Three strictly correlated electrons in a dot of 14 squares

In the continuous plane, the density ρ is constant on unit squares, listed with their lowest corners: A (2,0) 0.3, B (0,1) 0.15, C (1,1) 0.1, D (2,1) 0.1, E (3,1) 0.2, F (0,2) 0.35, G (1,2) 0.25, H (2,2) 0.15, J (3,2) 0.1, K (4,2) 0.1, L (1,3) 0.3, M (2,3) 0.35, P (3,3) 0.25, Q (3,4) 0.3. Pairs at distance d repel with w = 1/d. V is the least mean repulsion of any plan, a joint distribution of the 3 positions with density ρ.

Bounds on V are rounded outwards (lower ones down, upper ones up). Gaps come from the printed numbers.

With ∫rρ = (6.9, 7.85) and ∫r²ρ = 44.50, the mean d² of a pair is at most (44.50 − 109.23/3) = 8.09, which would need a fixed centre of mass. As w is falling and convex in d², V ≥ 1.054.

A plan on cell centres becomes a continuous one, with the same distances, when all particles slide together across their cells. This one gives V ≤ 1.213:
probability | cells | d² | repulsion, rounded
0.05 | AFM | 8, 9, 5 | 0.354 + 0.333 + 0.447 = 1.134
0.15 | AGP | 5, 10, 5 | 0.447 + 0.316 + 0.447 = 1.210
0.05 | AGQ | 5, 17, 8 | 0.447 + 0.243 + 0.354 = 1.044
0.05 | ALP | 10, 10, 4 | 0.316 + 0.316 + 0.500 = 1.132
0.05 | BHQ | 5, 18, 5 | 0.447 + 0.236 + 0.447 = 1.130
0.1 | BJL | 10, 5, 5 | 0.316 + 0.447 + 0.447 = 1.210
0.05 | CKM | 10, 5, 5 | 0.316 + 0.447 + 0.447 = 1.210
0.05 | CLP | 4, 8, 4 | 0.500 + 0.354 + 0.500 = 1.354
0.1 | DLQ | 5, 10, 5 | 0.447 + 0.316 + 0.447 = 1.210
0.2 | EFM | 10, 5, 5 | 0.316 + 0.447 + 0.447 = 1.210
0.1 | FHQ | 4, 13, 5 | 0.500 + 0.277 + 0.447 = 1.224
0.05 | GKM | 9, 2, 5 | 0.333 + 0.707 + 0.447 = 1.487

For a lower bound, take any plan and round each coordinate up or down at random, independently and without bias, to a mesh of spacing h. That adds a variance of h²/6 on average, so if w″ ≤ κ the repulsion rises by at most κh²/6 for each pair and axis, or κh² in all. Lowering 1/d to (3c² − d²)/(2c³) for d < c makes κ = 2/c³. Whatever the plan, each cell's weight goes equally to its corners, giving node occupations m. So for any potential u on the nodes, the rounded plan costs at least the mesh bound, Σmu + min(repulsion − Σu), minimized over all their configurations. For h = 1 and c = 2.6, with an optimal u rounded:
y = 0, x = 2, 3: m = 0.075, 0.075; u = 0.033, 0
y = 1, x = 0, 1, 2, 3, 4: m = 0.0375, 0.0625, 0.125, 0.15, 0.05; u = 0.021, 0.141, 0.206, 0.163, 0.06
y = 2, x = 0, 1, 2, 3, 4, 5: m = 0.125, 0.2125, 0.15, 0.1375, 0.1, 0.025; u = 0.103, 0.277, 0.367, 0.322, 0.16, 0
y = 3, x = 0, 1, 2, 3, 4, 5: m = 0.0875, 0.225, 0.2625, 0.2125, 0.1125, 0.025; u = 0.114, 0.309, 0.413, 0.362, 0.202, 0.023
y = 4, x = 1, 2, 3, 4: m = 0.075, 0.1625, 0.225, 0.1375; u = 0.196, 0.302, 0.267, 0.131
y = 5, x = 3, 4: m = 0.075, 0.075; u = 0.093, 0.015
Rounded down, Σmu is 0.6904 and the minimum is 0.3818, with particles at (0, 2), (3, 2) and (3, 4).

Finer meshes, with upper bounds from sliding plans across cells of side h (the best of which stands for V in gap/V), give
h | nodes | c | mesh bound | κh², rounded up | V ≥ | V ≤ | gap/V | time
1 | 25 | 2.6 | 1.072 | 0.114 | 0.958 | 1.213 | 22% | 0.03 s
1/2 | 77 | 2.4 | 1.116 | 0.037 | 1.079 | 1.172 | 8.0% | 0.1 s
1/3 | 157 | 2.3 | 1.129 | 0.019 | 1.110 | 1.164 | 4.7% | 0.5 s
1/4 | 265 | 2.2 | 1.138 | 0.012 | 1.126 | 1.161 | 3.0% | 2 s

Averages over the finest plan (uncertified):
one electron in | the others' centre | nearest neighbour
A, around (2.5, 0.5) | (2.3, 3.3) | 2.6
B, around (0.5, 1.5) | (3.0, 3.1) | 2.5
C, around (1.5, 1.5) | (2.7, 3.3) | 2.3
D, around (2.5, 1.5) | (2.2, 3.5) | 2.2
E, around (3.5, 1.5) | (1.7, 3.0) | 2.4
F, around (0.5, 2.5) | (3.0, 2.8) | 2.3
G, around (1.5, 2.5) | (3.1, 2.6) | 2.1
H, around (2.5, 2.5) | (2.0, 3.3) | 2.2
J, around (3.5, 2.5) | (1.4, 2.7) | 2.2
K, around (4.5, 2.5) | (1.6, 2.6) | 2.6
L, around (1.5, 3.5) | (2.7, 2.2) | 2.2
M, around (2.5, 3.5) | (2.1, 1.9) | 2.2
P, around (3.5, 3.5) | (1.7, 2.1) | 2.2
Q, around (3.5, 4.5) | (1.8, 2.1) | 2.4